The vorticity at which a superconducting ring nucleates in a non-uniform field

The linearized Ginzburg–Landau operator H = (−i∇ − A)² acts on the continuum ring 2/3 < r < 1, with ψ = 0 at r = 2/3 and ∂ψ/∂r = 0 at r = 1. The field is B = 4r², in the hole too, so A_φ = r³. Which angular factor e^(imφ) has the lowest level E, and what is E?

Bounds are rounded outwards (lower ones down, upper ones up). Gaps come from the printed numbers.

The enclosed flux is Φ = r⁴ quanta, and sector m has the potential (m − Φ)²/r². Since 16/81 ≤ Φ ≤ 1, any m < 0 or m > 1 has a higher potential everywhere than the nearer of those two, and can't be lowest. Put r = 2/3 + (1/3)x and call the radial function f(x). For f > 0 obeying the boundary conditions, a sector's lowest level lies within the range of Hf/f (Barta). When its numerator and denominator are expanded in x^j(1 − x)^(n − j), with n the larger degree, Hf/f is a weighted mean of the ratios of their coefficients. Numerical solutions suggest separating the sectors at 19.2.

m = 1: Hf = [−(26244 + 26244x + 6561x²)f″ − (13122 + 6561x)f′ + (4225 − 4160x − 2096x² + 496x³ + 958x⁴ + 448x⁵ + 112x⁶ + 16x⁷ + x⁸)f]/(2916 + 2916x + 729x²), with f′(1) = 0.
  f = x(84 − 21x − 20x² + 2x³ + 2x⁴), f′ = 84 − 42x − 60x² + 8x³ + 10x⁴,
  Hf/f = (4606428 + 3419703x − 776816x² − 1213602x³ − 215944x⁴ − 4918x⁵ − 22360x⁶ − 7060x⁷ + 320x⁸ + 779x⁹ + 236x¹⁰ + 34x¹¹ + 2x¹²)/(244944 + 183708x − 58320x² − 67797x³ − 2916x⁴ + 7290x⁵ + 1458x⁶).
The ratios are 4606428/244944 ≈ 18.81, 58696839/3123036 ≈ 18.79, 340864165/18128772 ≈ 18.80, 1192516063/63340623 ≈ 18.83, 2798337773/148321611 ≈ 18.87, 4638152904/245164158 ≈ 18.92, 5565065112/293230044 ≈ 18.98, 4867184916/255628224 ≈ 19.04, 3076980048/161154198 ≈ 19.09, 1369723932/71627166 ≈ 19.12, 406910304/21298464 ≈ 19.11, 72275976/3803193 ≈ 19.00, 5786802/308367 ≈ 18.77, all below 19.2.

m = 0: Hf = [−(13122 + 6561x)f″ − 6561f′ + (128 + 448x + 672x² + 560x³ + 280x⁴ + 84x⁵ + 14x⁶ + x⁷)f]/(1458 + 729x).
  f = x(56 − 14x − 16x² + 5x³), f′ = 56 − 28x − 48x² + 20x³,
  Hf/f = (1634296 + 180760x − 495568x² + 15424x³ − 672x⁴ − 4816x⁵ − 2072x⁶ − 84x⁷ + 182x⁸ + 54x⁹ + 5x¹⁰)/(81648 + 20412x − 33534x² − 4374x³ + 3645x⁴).
The ratios are 1634296/81648 ≈ 20.016, 16523720/836892 ≈ 19.744, 74674592/3824334 ≈ 19.526, 198673760/10259946 ≈ 19.364, 344617392/17894763 ≈ 19.258, 407181600/21199320 ≈ 19.207, 331791768/17272197 ≈ 19.210, 184017420/9554274 ≈ 19.260, 66427938/3432861 ≈ 19.351, 14076990/723168 ≈ 19.466, 1327509/67797 ≈ 19.581, all above 19.2.

So the ground state has m = 1. Polynomials fitted to flatten Hf/f about the numerical energies, checked exactly, for it and for m = 0, which lies about 0.393 higher:
degree | E ≥ | E ≤ | m = 0 level ≥ | ≤ | E's gap/splitting | seconds
3 | 14.9 | 23.2 | 13 | 25 | 21 | 0.007
4 | 18.5 | 19.9 | 19.16 | 19.78 | 3.6 | 0.01
6 | 18.9816 | 18.9880 | 19.3742 | 19.3812 | 0.016 | 0.02
8 | 18.98485 | 18.98497 | 19.377735 | 19.377755 | 3.1e-4 | 0.03
11 | 18.98490672 | 18.98490687 | 19.377745216 | 19.377745228 | 3.8e-7 | 0.04

The candidate sectors' lowest levels are about 19.378 (m = 0) and 18.985 (m = 1).

The lowest sector as B is scaled:
factor | m | lower | upper
0.3 | 0 | 18.8436 | 18.8437
0.55 | 0 | 18.9683 | 18.9684
0.85 | 1 | 19.0680 | 19.0681
1 | 1 | 18.9849 | 18.9850
1.1 | 1 | 18.9441 | 18.9442
So E is lower at factor 1 than at 0.85, although the field is stronger.